Quantum Max Cut on a graph with 7 vertices and 11 edges

On 7 qubits, hᵢⱼ = (1 − SWAPᵢⱼ)/2 projects on a singlet. Bound the top eigenvalue λ of Σ hᵢⱼ over the 11 edges 1–2, 1–7, 2–3, 2–5, 3–4, 3–5, 4–5, 4–6, 5–6, 5–7, 6–7.

Bounds are rounded outwards (lower ones down, upper ones up). Percentages come from the printed bounds, and the share of λ that the matching achieves is rounded down.

Any state's score bounds λ from below. A maximum cut, {1,3,5,6} | {2,4,7}, misses 3–5, 5–6, and scores 9/2 as a product state. Singlets on the matching 1–2, 3–5, 4–6 leave 1/4 on the other edges, and score 3 + 8/4 = 5.

From above, a star of d edges has Σh ≤ (d+1)/2, so the positive parts of 2⟨h⟩ − 1 form a fractional matching. Its dual, yᵢ + yⱼ ≥ 1 with y = 1/2 on every vertex, gives λ ≤ (11 + 3.5)/2 = 7.25.

Squares of Hermitian operators are nonnegative, and expand by h² = h and {hᵢⱼ, hᵢₖ} = (hᵢⱼ + hᵢₖ − hⱼₖ)/2. Images are under (2 7)(3 6).
  (3 − 2(h₁₂ + h₁₇))² = 9 − 6(h₁₂ + h₁₇) − 2h₂₇, weight 4
  (2 − (h₁₂ + h₂₃ + h₂₅))² = 4 − 2(h₁₂ + h₂₃ + h₂₅) − 0.5(h₁₃ + h₁₅ + h₃₅), weight 8, 2 images
  (9 − 5(h₃₄ + h₄₅ + h₄₆))² = 81 − 40(h₃₄ + h₄₅ + h₄₆) − 12.5(h₃₅ + h₃₆ + h₅₆), weight 1
  (3 − 2(h₂₃ + h₂₅ + h₃₅))² = 9 − 6(h₂₃ + h₂₅ + h₃₅), weight 4, 2 images
The weighted sum is ≥ 0, with constant 4×9 + 2×8×4 + 81 + 2×4×9 = 253. Dropping non-edges, each coefficient of −h should reach 40:
  1–2, 1–7: 4×6 + 8×2 = 40
  2–3, 6–7: 8×2 + 4×6 = 40
  2–5, 5–7: 8×2 + 4×6 = 40
  3–4, 4–6: 40
  3–5, 5–6: 8×0.5 + 12.5 + 4×6 = 40.5
  4–5: 40
So λ ≤ 253/40 = 6.325.

Diagonalization certifies 5.96512 ≤ λ ≤ 5.96513. Measured from the lower end, the stars are 22% off and these squares 6.0%. At level k of a hierarchy, a semidefinite program finds the best sum of squares of degree-k polynomials in Paulis or swaps:
  Pauli level 1 (13 moments): λ ≤ 8.0872, 36% off
  swap level 1 (70 moments): λ ≤ 6.0752, 1.8% off
  Pauli level 2 (70 moments): λ ≤ 6.0074, 0.71% off
  swap level 2 (127 moments, 0.9 s): λ ≤ 5.96513, <0.001% off

Uncertified ⟨h⟩ at swap level 1 (in brackets, the top eigenstate), for one edge of each symmetry class: 0.71 (0.69) on 1–2, 0.54 (0.54) on 2–3, 0.63 (0.68) on 2–5, 0.69 (0.67) on 3–4, 0.24 (0.13) on 3–5, 0.46 (0.55) on 4–5. The relaxation puts 7.627 on the 21 pairs within {1…7}, where a total spin ≥ 1/2 allows (7 − 1)(7 + 3)/8 = 7.5. That constraint alone gives 6.0249, closing 46% of the gap.

Total spin 7/2 scores 0. For each lower total spin S, the top eigenvalue, and its bound from swap level 1 with ⟨hS²⟩ = S(S+1)⟨h⟩ imposed:
  S = 5/2, irrep [6,1], dimension 7 − 1 = 6: x/2 ≈ 3.077, where x⁴ − 16x³ + 90x² − 206x + 154 = 0; bound 3.078
  S = 3/2, irrep [5,2], dimension 21 − 7 = 14: 4.771; bound 4.867
  S = 1/2, irrep [4,3], dimension 35 − 21 = 14: 5.965; bound 6.022
Only S = 1/2 has a bound reaching λ.

By the printed squares alone, the matching achieves 5/6.325 ≥ 79.0% of λ.